Weighted clusters for the SU(4) Heisenberg model on a five-coordinated tetragonal net, J = (0.8, 1, 0.3)

SU(4) spins, each with four colours, sit on an infinite five-coordinated tetragonal net. Its 3D cell has eight sites (A1 to A8), and A2(0,0,−1) is A2 shifted by (0,0,−1) cells. Each cell's 20 bonds form three symmetry classes:
class 1, J₁ = 0.8: A1–A6, A2–A8, A3–A4, A5–A7 (making dimers)
class 2, J₂ = 1: A1–A2, A1–A2(0,0,−1), A3–A5, A3–A5(0,0,1), A4–A7, A4–A7(0,0,1), A6–A8, A6–A8(0,0,−1) (making chains)
class 3, J₃ = 0.3: A1–A5(−1,0,1), A1–A7(−1,1,0), A2–A3, A2–A4(−1,0,1), A3–A8(0,−1,−1), A4–A8(1,−1,0), A5–A6, A6–A7(0,1,1) (making chains)
H = Σ J Pᵢⱼ counts each bond once. Pᵢⱼ swaps two sites' colours. Bound the ground-state energy per site, e.

Bounds are rounded outwards (lower ones down, upper ones up). Unless stated otherwise, gaps and percentages come from the printed numbers.

Let p₁, p₂, p₃ be the means of ⟨P⟩ over each class. Then e = 0.4 p₁ + p₂ + 0.3 p₃. The contents of Young diagrams with at most four rows show p₁ ≥ −1 on a bond, p₂ ≥ −1 on a bond and p₁ + 2p₂ + p₃ ≥ −3 on a four-arm star (A1, A2, A6, A2(0,0,−1), A5(−1,0,1)). Multiplying by 0.1, 0.4 and 0.3 and summing gives e ≥ −1.4000.

Any state bounds e from above. These repeat a unit along the given cell vectors, perhaps with commuting or disjoint gates on top, so that interval arithmetic can evaluate them on the infinite lattice.
optimized unit | repeated by | e ≤
eight unentangled spins | (1,0,0) (0,1,0) (0,0,1) | 10⁻⁶
two 8-site clusters | (1,0,0) (0,1,1) (0,0,2) | −0.7648
two 8-site clusters joined by four 2-site gates | (1,0,0) (0,1,0) (0,0,2) | −0.7657

For Anderson's cluster bound, spread one cell's total couplings, 3.2 for p₁, 8 for p₂ and 2.4 for p₃, over the matching terms in a cluster, to make an operator W. Averaged over its symmetry copies, ⟨W⟩ = 8e in the ground state, so e ≥ λ/8 for its lowest eigenvalue λ. The weights can be tuned, and other terms added with weights that cancel over equivalent places, since neither changes that average. These are four of 28 clusters tried with tuned weights, each the best trade-off of bound and simplicity in its size range, except III, picked as a weaker contrast:
I, A1 with four of its five neighbours and one further site: A1, A2, A2(0,0,−1), A6, A7(−1,1,0), A8
II, A1 with its five neighbours and two further sites: A1, A2, A2(0,0,−1), A6, A7(−1,1,0), A5(−1,0,1), A8, A8(0,0,−1)
III, a class-1 bond with six of its eight neighbours: A1, A6, A2, A8, A5, A7(−1,1,0), A5(−1,0,1), A7(0,1,1)
IV, A1 with its five neighbours and four further sites: A1, A2, A2(0,0,−1), A6, A7(−1,1,0), A5(−1,0,1), A8, A8(0,0,−1), A4(−1,1,0), A4(−1,1,−1)

The table has certified lower bounds on e, with the number of free weights in brackets. The gap is from a row's best bound to the best trial state's energy, relative to 1.1907, that state's depth below the infinite-temperature energy 0.425.
cluster | sites | bonds by class | equal weights | tuned weights | added pair terms | added three-site terms | gap | seconds
I | 6 | 2+3+1 | −1.2998 | −1.2714 (3) | −1.2677 (5) | −1.2677 (8) | 42% | 0.2
II | 8 | 3+4+2 | −1.1780 | −1.1239 (6) | −1.0989 (13) | −1.0976 (25) | 28% | 0.9
III | 8 | 2+2+4 | −1.3781 | −1.3695 (2) | none free | none free | 51% | 0.3
IV | 10 | 3+6+4 | −1.1320 | −1.0747 (10) | −1.0380 (24) | not run | 23% | 6
On IV, tuned weights close 16% of the gap from −1.1320 and added pair terms 10%. The 6 sites of I beat the 8 of III by 0.1018.

Number the sites of IV from 1 to 10. Each row's terms share its weight evenly.
for | terms | equal weight | mean in a ground state of that W | tuned weight
p₁ | 1–4 | 16/15 | −0.522 | 2.02
p₁ | 2–7 | 16/15 | −0.737 | 0.59
p₁ | 3–8 | 16/15 | −0.737 | 0.59
p₂ | 1–2 | 4/3 | −0.732 | 1.65
p₂ | 1–3 | 4/3 | −0.732 | 1.67
p₂ | 4–7 | 4/3 | −0.719 | 1.85
p₂ | 4–8 | 4/3 | −0.719 | 1.85
p₂ | 5–9 | 4/3 | −0.959 | 0.49
p₂ | 5–10 | 4/3 | −0.959 | 0.49
p₃ | 1–5 | 0.6 | 0.070 | 1.02
p₃ | 1–6 | 0.6 | −0.371 | 0.54
p₃ | 7–9 | 0.6 | −0.266 | 0.42
p₃ | 8–10 | 0.6 | −0.266 | 0.42
Equal weights let p₂ be −0.959 on 5–10 but −0.719 on the equivalent 4–8. Tuning gives these two terms the weights 0.49 and 1.9, and both means become −0.847 in a mixture of the tuned W's lowest states. For the Young diagrams [3,3,2,2], [4,2,2,2], [3,3,3,1], [4,3,2,1], [5,2,2,1], W's lowest levels are −8.5975, −8.5421, −8.4642, −8.3238, −7.9472, and no other sector goes below the least of them. With these rounded weights, interval Cholesky factorization proves W ≥ −8.5975, so e ≥ −1.0747.

That optimum still tells apart operators that the lattice makes equivalent. Added terms equalize the sets (a), (b) and (c) in turn, each the best of up to four tried, using seven of the 14 further free weights.
set | added terms | mean just before its turn | weight
(a) | P on 1–10 | 0.328 | 0.399
(a) | P on 3–6 | −0.364 | −0.314
(a) | P on 5–7 | 0.205 | −0.085
(b) | P on 1–9 | 0.368 | 0.4
(b) | P on 2–6 | −0.180 | −0.315
(b) | P on 5–8 | 0.199 | −0.085
(c) | P on 1–7 | 0.131 | 0.317
(c) | P on 1–8 | 0.131 | 0.317
(c) | P on 2–4 | −0.042 | −0.318
(c) | P on 3–4 | −0.042 | −0.316
The 13 earlier weights are now 1.984, 0.609, 0.607, 3.135, 3.127, 0.701, 0.703, 0.167, 0.167, 0.719, 1.446, 0.118, 0.117. With this rounding, W ≥ −8.3747, so e ≥ −1.0469, a gain of 0.0278. With unrounded weights, the three steps bring 39%, 31% and 30% of the gain. The table's −1.0380 comes from a separate certificate, with all 24 free weights tuned to seven decimals.

The best lower bound is the table's entry for IV with added pair terms, whose certificate isn't printed. So −1.0380 ≤ e ≤ −0.7657, which is 0.7657 to 1.0380 below the unentangled state's 0.
uncertified mean | optimum of cluster IV | best trial state | difference × coefficient in e
p₁ | −0.3790 | −0.7786 | −0.1598
p₂ | −0.8398 | −0.5275 | 0.3123
p₃ | −0.1551 | 0.2441 | 0.1198
The last column adds up to 0.2723, which is cluster IV's gap.

Retuning cluster II, without added terms, at other values of J₁ gives these bounds, beside its uncertified means:
J₁ | e ≥ | p₁ | p₂ | p₃
0.2 | −1.1297 | 0.16 | −1.00 | −0.50
0.4 | −1.1180 | 0.07 | −0.99 | −0.49
0.6 | −1.1155 | −0.03 | −0.97 | −0.47
1 | −1.1457 | −0.30 | −0.88 | −0.38
1.2 | −1.1837 | −0.46 | −0.82 | −0.29
1.6 | −1.3328 | −0.90 | −0.58 | −0.11